Particular solutions in a notched hexagon

The vertices are A(0, 0), B(3, 0), C(4, 1), D(2, 3), E(1, 3) and F(2, 1), anticlockwise. Enclose the lowest eigenvalues of the continuum −∇² with hard walls.

Bounds are rounded outwards (lower ones down, upper ones up), and the relative error ε is rounded up.

In polar coordinates about a corner, with θ = 0 on the next side and continuous across the polygon, write [ν] = J_ν(2.33r) sin νθ. If ν is a multiple of 180°/angle, this vanishes on both adjacent sides. The sum u of the terms below solves −∇²u = 2.33²u exactly, and is fitted to be small on the walls. Every fit starts from an accurate finite-element estimate of the level.

corner | angle | terms | r, θ at (2.8, 1) | value there
A | 26.57° | −0.12[6.776] | 2.973, 19.7° | −0.022
B | 135° | 1.03[4/3] + 0.44[8/3] − 2.45[4] | 1.020, 56.3° | 0.702
C | 90° | 2.4[2] − 0.83[4] | 1.200, 45.0° | 1.146
D | 135° | 0.09[4/3] + 1.77[8/3] − 5.76[4] | 2.154, 111.8° | −2.714
E | 63.43° | 2.94[2.838] | 2.691, 15.4° | −0.054
F | 270° | 1.41[2/3] − 0.91[4/3] − 2.87[2] + 1.01[8/3] + 1.08[10/3] − 1.22[4] | 0.8000, 153.4° | 1.935

side | u at its midpoint, corner by corner | proved bound on its size along the side
AB | −0.235 + 0.736 + 0.505 − 1.012 = −0.006 | 0.032
BC | −0.0335 − 0.7732 − 0.6308 + 1.4410 = 0.0035 | 0.016
CD | 0.0305 + 0.0184 + 0.8095 − 0.8497 = 0.0087 | 0.013
DE | −0.0368 − 0.0234 − 0.1378 + 0.2051 = 0.0071 | 0.012
EF | 0.159 − 0.761 + 0.617 = 0.015 | 0.037
FA | −0.919 − 0.597 + 1.804 − 0.312 = −0.024 | 0.035

On the disc of radius 0.8 about (2.8, 1), the angular mean of u is 0.993 J₀(2.33r), whose square integrates to 0.993²π×0.8²(J₀² + J₁²), with J₀ = 0.303 and J₁ = 0.582 at the rim. So ‖u‖ ≥ 0.923. Then ε = (wall maximum)√area/‖u‖ ≤ 0.037√5.5/0.923 ≤ 0.095, and Moler–Payne puts a level between 2.33²/(1 ± ε), in [4.95, 6.00]. It is λ₁, since finite elements prove λ₂ ≥ 9.54. Longer sums, with the wavenumber refitted, give:

terms | relative error ε | lower | upper | time
24 | 0.011 | 5.39 | 5.52 | 0.4 s
32 | 0.0014 | 5.443 | 5.459 | 0.4 s
40 | 0.00019 | 5.4497 | 5.4519 | 0.6 s
48 | 4.9×10⁻⁵ | 5.45052 | 5.45106 | 0.6 s

With one corner left out and all 40 terms placed at the others, ε is useless without F (ν = 2/3), 0.036 without B (ν = 4/3), 0.0059 without D (ν = 4/3), 0.00043 without A (ν = 6.776), 0.00041 without C (ν = 2) and 0.00019 without E (ν = 2.838).

Higher levels are enclosed in the same way, and numbered by finite-element bounds on their neighbours.

level | the one before ≤ | the next ≥ | ε, 48 terms | enclosure
2 | 5.46 | 13.1 | 2.6×10⁻⁵ | 9.64288 to 9.64339
3 | 9.65 | 15.1 | 0.00015 | 13.2965 to 13.3006
4 | 13.3 | 20.0 | 0.00013 | 15.3743 to 15.3784